Checking a proposed bound for an Ising model with transverse fields on some sites on two triangles that share a side

Each site has a spin ½ with Pauli matrices X, Y, Z, and a string is a product of these. A bound on the lowest eigenvalue E₀ is claimed by adding the numbered lines. Is the proof sound, and is the claim true?
  (a) H = −2Z₁Z₂ − 2Z₁Z₃ − 2Z₂Z₃ − 2Z₂Z₄ − 2Z₃Z₄ − X₃
    (1) −2Z₂Z₃ − 2Z₂Z₄ − 2Z₃Z₄ ≥ −2, as the strings commute, and their product keeps the three terms from all being negative
    (2) −2Z₁Z₂ ≥ −2
    (3) −X₃ − 2Z₁Z₃ ≥ −√5, as these anticommute
    Claim: E₀ ≥ −4 − √5
  (b) H = −Z₁Z₂ − Z₁Z₃ − Z₂Z₃ − Z₂Z₄ − Z₃Z₄ − X₁ − 3X₃
    (1) −X₁ − Z₁Z₂ ≥ −1, as when one string is ±1 the rest have mean 0
    (2) −3X₃ − Z₁Z₃ ≥ −3, as when one string is ±1 the rest have mean 0
    (3) −Z₂Z₃ ≥ −1
    (4) −Z₂Z₄ ≥ −1
    (5) −Z₃Z₄ ≥ −1
    Claim: E₀ ≥ −7
  (c) H = −Z₁Z₂ − Z₁Z₃ − 2Z₂Z₃ − Z₂Z₄ − Z₃Z₄ − X₁ − 3X₃
    (1) −X₁ − Z₁Z₂ ≥ −√2, as these anticommute
    (2) −3X₃ − Z₁Z₃ − 2Z₂Z₃ ≥ −√14, as these anticommute
    (3) −Z₂Z₄ ≥ −1
    (4) −Z₃Z₄ ≥ −1
    Claim: E₀ ≥ −2 − √2 − √14

Proved bounds are rounded outwards (lower ones down, upper ones up). Percentages come from the rounded numbers as printed.

(a) Line by line:
(1) (−Z₂Z₃)(−Z₂Z₄) = Z₃Z₄, so when the first two terms are negative the third is negative too. The least value is −6, not −2.
(2) (−2Z₁Z₂)² = 4, so the minimum is −2.
(3) (−X₃ − 2Z₁Z₃)² = 5, so the minimum is −√5.
The left sides add up to H. With line (1) corrected, the argument proves only E₀ ≥ −6 − 2 − √5 = −8 − √5 ≥ −10.2361, against the claimed −4 − √5 ≈ −6.2361.

For an upper bound, start from the uniform mixture with Z₁Z₂ = Z₁Z₃ = Z₃Z₄ = 1. With c = cos θ and s = sin θ, U = exp(iθG/2) has U†PU = cP + i·sPG if P anticommutes with G. Apply U for
  G = Y₃Z₄, c₁ = 40/41, s₁ = −9/41
Only products of the fixed strings have nonzero means in the starting state, so ⟨Z₁Z₂⟩ = ⟨Z₂Z₄⟩ = 1, ⟨Z₁Z₃⟩ = ⟨Z₂Z₃⟩ = ⟨Z₃Z₄⟩ = c₁ = 40/41, ⟨X₃⟩ = −s₁ = 9/41. This gives ⟨H⟩ = −2 − 2·(40/41) − 2·(40/41) − 2 − 2·(40/41) − 9/41 = −413/41 ≤ −10.0731. That is below the claimed bound, so the claim is false.

Hence −10.2361 ≤ E₀ ≤ −10.0731, a gap of 1.6% of the trial energy's depth below the spectrum's mean (at 0). Numerically (uncertified) E₀ ≈ −10.0828, so the lower bound has 94% of the slack.

(b) Line by line:
(1) (−X₁ − Z₁Z₂)² = 2, so the minimum is −√2, not −1. It is reached where no one string is ±1.
(2) (−3X₃ − Z₁Z₃)² = 10, so the minimum is −√10, not −3. It is reached where no one string is ±1.
(3) (−Z₂Z₃)² = 1, so the minimum is −1.
(4) (−Z₂Z₄)² = 1, so the minimum is −1.
(5) (−Z₃Z₄)² = 1, so the minimum is −1.
The left sides add up to H. With lines (1) and (2) corrected, the argument proves only E₀ ≥ −√2 − √10 − 1 − 1 − 1 = −3 − √2 − √10 ≥ −7.5765, against the claimed −7.

For an upper bound, take these blocks side by side (unnormalized, with Z = 1 on ↑):
  7|↑↑↑⟩ + 3|↑↑↓⟩ + 2|↓↑↑⟩ + |↓↑↓⟩ on sites 1, 2 and 3, with ⟨X₁⟩ = 34/63, ⟨Z₂⟩ = 1, ⟨X₃⟩ = 46/63, ⟨Z₃⟩ = ⟨Z₂Z₃⟩ = 43/63, ⟨Z₁Z₂⟩ = 53/63, ⟨Z₁Z₃⟩ = 37/63
  |↑⟩ on site 4, with ⟨Z₄⟩ = 1
A term's mean is the product of its parts' means in the blocks. This gives ⟨H⟩ = −53/63 − 37/63 − 43/63 − 1 − 43/63 − 34/63 − 3·(46/63) = −137/21 ≤ −6.5238. That does not contradict the claim.

On any set of mutually anticommuting strings P, Σ⟨P⟩² ≤ 1, because the operator Σ⟨P⟩P has the mean Σ⟨P⟩² and squares to that same number. These inequalities can be added with weights. The weighted sets
  3 × {Z₁Z₂, X₁}
  3 × {Z₁Z₃, X₃}
  3 × {Z₂Z₃, X₃}
  2 × {Z₂Z₄}
  3 × {Z₃Z₄, X₃}
add up to 3⟨Z₁Z₂⟩² + 3⟨Z₁Z₃⟩² + 3⟨Z₂Z₃⟩² + 2⟨Z₂Z₄⟩² + 3⟨Z₃Z₄⟩² + 3⟨X₁⟩² + 9⟨X₃⟩² ≤ 14. By Cauchy–Schwarz, with each squared coupling divided by its coefficient in that sum,
  ⟨H⟩² ≤ 14·(1/3 + 1/3 + 1/3 + 1/2 + 1/3 + 1/3 + 9/9) = 133/3,
so E₀ ≥ −6.6584. The claim is true, though its proof was not sound.

Hence −6.6584 ≤ E₀ ≤ −6.5238, a gap of 2.1% of the trial energy's depth below the spectrum's mean (at 0). Numerically E₀ ≈ −6.5296, so the lower bound has 96% of the slack.

(c) Line by line:
(1) (−X₁ − Z₁Z₂)² = 2, so the minimum is −√2.
(2) Z₁Z₃ and Z₂Z₃ commute, and leave the cross term 2(−Z₁Z₃)(−2Z₂Z₃) = 4Z₁Z₂. The square is 14 + 4Z₁Z₂, so the minimum is −3√2, not −√14.
(3) (−Z₂Z₄)² = 1, so the minimum is −1.
(4) (−Z₃Z₄)² = 1, so the minimum is −1.
The left sides add up to H. With line (2) corrected, the argument proves only E₀ ≥ −√2 − 3√2 − 1 − 1 = −2 − 4√2 ≥ −7.6569, against the claimed −2 − √2 − √14 ≈ −7.1559.

For an upper bound, take these blocks side by side:
  |↑⟩ + 4|↓⟩ on site 1, with ⟨X₁⟩ = 8/17, ⟨Z₁⟩ = −15/17
  |↓↑↓⟩ + 3|↓↓↓⟩ on sites 2, 3 and 4, with ⟨Z₂⟩ = −1, ⟨X₃⟩ = 3/5, ⟨Z₃⟩ = −4/5, ⟨Z₂Z₃⟩ = ⟨Z₃Z₄⟩ = 4/5, ⟨Z₂Z₄⟩ = 1
This gives ⟨H⟩ = −(−15/17)·(−1) − (−15/17)·(−4/5) − 2·(4/5) − 1 − 4/5 − 8/17 − 3·(3/5) = −617/85 ≤ −7.2588. That is below the claimed bound, so the claim is false.

Hence −7.6569 ≤ E₀ ≤ −7.2588, a gap of 5.5% of the trial energy's depth below the spectrum's mean (at 0). Numerically E₀ ≈ −7.2680, so the lower bound has 98% of the slack.